Valence bonds for a Heisenberg magnet on a triangular prism

Site i has spin sᵢ and spin vector Sᵢ (ħ = 1). Enclose the lowest level E₀ of total spin 0, for
  (a) H = S₁·S₂ + S₁·S₃ + S₁·S₄ + S₂·S₃ + S₂·S₅ + S₃·S₆ + S₄·S₅ + S₄·S₆ + S₅·S₆, with all spins 1/2
  (b) H = 2S₁·S₂ + 2S₁·S₃ + S₁·S₄ + 2S₂·S₃ + S₂·S₅ + 2S₃·S₆ + S₄·S₅ + S₄·S₆ + S₅·S₆, with all spins 1/2
  (c) H = S₁·S₂ + S₁·S₃ + 2S₁·S₄ + S₂·S₃ + 2S₂·S₅ + 2S₃·S₆ + S₄·S₅ + S₄·S₆ + S₅·S₆, with all spins 1/2
  (d) H = 5S₁·S₂ + 5S₁·S₃ + 5S₁·S₄ + 5S₂·S₃ + 5S₂·S₅ + 5S₃·S₆ + 4S₄·S₅ + 4S₄·S₆ + 4S₅·S₆, with all spins 1/2

Bounds, including those on percentages, are rounded outwards (lower ones down, upper ones up). Percentages come from the rounded numbers as printed.

(a) Let (i j) be the singlet ↑ᵢ↓ⱼ − ↓ᵢ↑ⱼ. A basis is a = (1 2)(3 4)(5 6), b = (1 6)(2 3)(4 5), c = (1 2)(3 6)(4 5), d = (1 4)(2 3)(5 6), e = (1 6)(2 5)(3 4). The operator Tᵢⱼ = ½ − 2Sᵢ·Sⱼ is 1 minus the swap, and crossed bonds reduce by (1 3)(2 4) = (1 2)(3 4) + (1 4)(2 3). It turns a, b, c, d, e into
  T₁₂: 2a, −c, 2c, −a, −a
  T₁₃: a + d, b + c, b + c, a + d, −a − b − c − d
  T₁₄: −d, −d, a + b + c + d + e, 2d, a + b + c + d + e
  T₂₃: −d, 2b, −b, 2d, −b
  T₂₅: −e, −e, a + b + c + d + e, a + b + c + d + e, 2e
  T₃₆: −c, −c, 2c, a + b + c + d + e, a + b + c + d + e
  T₄₅: −c, 2b, 2c, −b, −b
  T₄₆: a + c, b + d, a + c, b + d, −a − b − c − d
  T₅₆: 2a, −d, −a, 2d, −a
Here H = 9/4 + K/2 with K = −T₁₂ − T₁₃ − T₁₄ − T₂₃ − T₂₅ − T₃₆ − T₄₅ − T₄₆ − T₅₆, and
  Ka = −6a + c + d + e
  Kb = −6b + c + d + e
  Kc = −2a − 2b − 10c − 2d − 2e
  Kd = −2a − 2b − 2c − 10d − 2e
  Ke = 2a + 2b − 4e

The characteristic polynomial is x⁵ + 36x⁴ + 504x³ + 3416x² + 11136x + 13824 = (x + 6)(x + 8)²(x² + 14x + 36). The lowest root is −7 − √13 ≈ −10.6056. Hence E₀ = −5/4 − √13/2 ≈ −3.0528. The best single pairing, (1 4)(2 5)(3 6), has −9/4, so resonance supplies about 26% of E₀.

(b) Here H = 13/4 + K/2 with K = −2T₁₂ − 2T₁₃ − T₁₄ − 2T₂₃ − T₂₅ − 2T₃₆ − T₄₅ − T₄₆ − T₅₆, and
  Ka = −9a + 2c + d + e
  Kb = −9b + 2c + d + e
  Kc = −2a − 2b − 15c − 2d − 2e
  Kd = −3a − 3b − 3c − 14d − 3e
  Ke = 3a + 3b − 5e

The characteristic polynomial is x⁵ + 52x⁴ + 1050x³ + 10232x² + 47669x + 83556 = (x + 9)(x + 11)(x³ + 32x² + 311x + 844). At x = −15.15 − u, x³ + 32x² + 311x + 844 is −(u³ + 13.45u² + 29.9675u + 0.195…), which has no zero for u ≥ 0, and at x = −15.14 it has the other sign, about 0.10. The factor x + 11 vanishes at −11 and x + 9 vanishes at −9. So the lowest root lies between −15.15 and −15.14. Hence −4.325 ≤ E₀ ≤ −4.32. The best single pairing, (1 2)(3 6)(4 5), has −15/4, so resonance supplies between 13% and 14% of E₀.

(c) Here H = 3 + K/2 with K = −T₁₂ − T₁₃ − 2T₁₄ − T₂₃ − 2T₂₅ − 2T₃₆ − T₄₅ − T₄₆ − T₅₆, and
  Ka = −6a + 2c + 2d + 2e
  Kb = −6b + 2c + 2d + 2e
  Kc = −4a − 4b − 14c − 4d − 4e
  Kd = −4a − 4b − 4c − 14d − 4e
  Ke = −2c − 2d − 8e

The characteristic polynomial is x⁵ + 48x⁴ + 888x³ + 7936x² + 34320x + 57600 = (x + 6)²(x + 10)²(x + 16). The lowest root is −16. Hence E₀ = −5. The best single pairing, (1 4)(2 5)(3 6), has −9/2, so resonance supplies about 10% of E₀. An eigenvector is 4a + 4b + 5c + 5d + 3e.

(d) Here H = 21/2 + K/2 with K = −5T₁₂ − 5T₁₃ − 5T₁₄ − 5T₂₃ − 5T₂₅ − 5T₃₆ − 4T₄₅ − 4T₄₆ − 4T₅₆, and
  Ka = −27a + 5c + 5d + 5e
  Kb = −27b + 5c + 5d + 5e
  Kc = −10a − 10b − 47c − 10d − 10e
  Kd = −10a − 10b − 10c − 47d − 10e
  Ke = 8a + 8b − c − d − 20e

The characteristic polynomial is x⁵ + 168x⁴ + 10974x³ + 347392x² + 5304801x + 31048920 = (x + 27)(x + 37)²(x² + 67x + 840). The lowest root is −67/2 − √1129/2 ≈ −50.3003. Hence E₀ = −25/4 − √1129/4 ≈ −14.6501. The best single pairing, (1 4)(2 5)(3 6), has −45/4, so resonance supplies about 23% of E₀.